Spectral gap of a quantum graph with 13 vertices and 19 wires

The wires are AB, AD, AI, BC, BF, CF, CG, CK, DE, DL, EG, EJ, FH, GJ, HI, HM, IK, JL, KL of length 1. The Hamiltonian is −d²/dx², with ψ continuous and outgoing slopes that add up to zero at each vertex, so λ₁ = 0. Bound the gap λ₂. Which wire's length matters most?

Bounds are rounded outwards (lower ones down, upper ones up). Percentages and ratios come from the printed bounds.

Cutting HM disconnects the graph, so rearrangement compares it only with an interval of the same length 19 (Nicaise): λ₂ ≥ π²/361 ≥ 0.0273.

From above, take ψ linear on each wire, with A = 2, B = 4, C = 1, D = −5, E = −8, F = 6, G = −6, H = 10, I = 5, J = −8, K = 0, L = −5, M = 12.

wire | ℓ | ∫ψ′² | ∫ψ | ∫ψ²
AB | 1 | 4 | 3 | 28/3
AD | 1 | 49 | −3/2 | 19/3
AI | 1 | 9 | 7/2 | 13
BC | 1 | 9 | 5/2 | 7
BF | 1 | 4 | 5 | 76/3
CF | 1 | 25 | 7/2 | 43/3
CG | 1 | 49 | −5/2 | 31/3
CK | 1 | 1 | 1/2 | 1/3
DE | 1 | 9 | −13/2 | 43
DL | 1 | 0 | −5 | 25
EG | 1 | 4 | −7 | 148/3
EJ | 1 | 0 | −8 | 64
FH | 1 | 16 | 8 | 196/3
GJ | 1 | 4 | −7 | 148/3
HI | 1 | 25 | 15/2 | 175/3
HM | 1 | 4 | 11 | 364/3
IK | 1 | 25 | 5/2 | 25/3
JL | 1 | 9 | −13/2 | 43
KL | 1 | 25 | −5/2 | 25/3
all | 19 | 271 | 1/2 | 1864/3

With its mean removed, λ₂ ≤ 271/(1864/3 − (1/2)²/19) = 61788/141661 ≤ 0.4362.

On all such functions, ∫ψ′² − 0.42∫ψ² has the diagonal (2.58, 2.58, 3.44, 2.58, 2.58, 2.58, 2.58, 2.58, 2.58, 2.58, 2.58, 2.58, 0.86) and the off-diagonals −1.07 for ℓ = 1. Of its pivots 2.58, 2.14, 2.90, 2.03, 2.02, 1.08, 1.11, 1.08, −1.98, 3.08, 3.41, 2.36, 0.050, one is negative, so these functions' gap exceeds 0.42. The rest of a general ψ vanishes at the vertices, adds its energy without a cross term, and costs at least π². By Cauchy–Schwarz, 1/λ₂ ≤ 1/0.42 + 1/π², so λ₂ ≥ 0.4028. Dividing the wires into equal elements, the same two arguments give:

length | nodes | lower | upper | width/upper | time
1 | 13 | 0.414 | 0.433 | 4.4% | 2 ms
1/2 | 32 | 0.4170 | 0.4216 | 1.1% | 3 ms
1/4 | 70 | 0.4176 | 0.4189 | 0.31% | 6 ms
1/8 | 146 | 0.41784 | 0.41813 | 0.069% | 20 ms

On a wire of length ℓ, a solution of energy k² is fixed by its end values, which allows an exact count. The number of levels below k² is Σ⌊kℓ/π⌋ plus the number of negative Gaussian pivots of the vertex matrix with diagonal Σ cot kℓ and off-diagonals −1/sin kℓ.

Here every kℓ is below π, so only the pivots count.

k | pivots, A to M | count
0.64644 | 3.98, 3.28, 4.46, 3.11, 3.09, 1.61, 1.61, 1.44, −4.76, 4.10, 5.02, 3.44, 6.5×10⁻⁵ | 1
0.64645 | 3.98, 3.28, 4.46, 3.11, 3.09, 1.61, 1.61, 1.44, −4.77, 4.10, 5.02, 3.44, −2.5×10⁻⁵ | 2

The count alone gives 0.417884 ≤ λ₂ ≤ 0.417898, and its lower bound is 15 times the first one.

Shortening a wire cannot lower λ₂. Here each in turn loses a length of 1/2.

wire | trial ψ at its vertices | new λ₂ ≥ | new λ₂ ≤ | change of midpoint
AD | 2, −5 | 0.45810 | 0.45811 | +9.6%
CG | 1, −6 | 0.47312 | 0.47313 | +13%
CF | 1, 6 | 0.44611 | 0.44612 | +6.8%
HI | 10, 5 | 0.45636 | 0.45637 | +9.2%
IK | 5, 0 | 0.43862 | 0.43863 | +5.0%
KL | 0, −5 | 0.44983 | 0.44984 | +7.6%
FH | 6, 10 | 0.45010 | 0.45011 | +7.7%
AI | 2, 5 | 0.43106 | 0.43107 | +3.2%
BC | 4, 1 | 0.42574 | 0.42575 | +1.9%
DE | −5, −8 | 0.44123 | 0.44124 | +5.6%
JL | −8, −5 | 0.44094 | 0.44095 | +5.5%
AB | 2, 4 | 0.42442 | 0.42443 | +1.6%
BF | 4, 6 | 0.43176 | 0.43177 | +3.3%
EG | −8, −6 | 0.43853 | 0.43854 | +4.9%
GJ | −6, −8 | 0.43929 | 0.43930 | +5.1%
HM | 10, 12 | 0.45768 | 0.45769 | +9.5%
CK | 1, 0 | 0.41888 | 0.41889 | +0.24%
DL | −5, −5 | 0.42655 | 0.42656 | +2.1%
EJ | −8, −8 | 0.44061 | 0.44062 | +5.4%

Among these, the largest rise is 13%, for CG.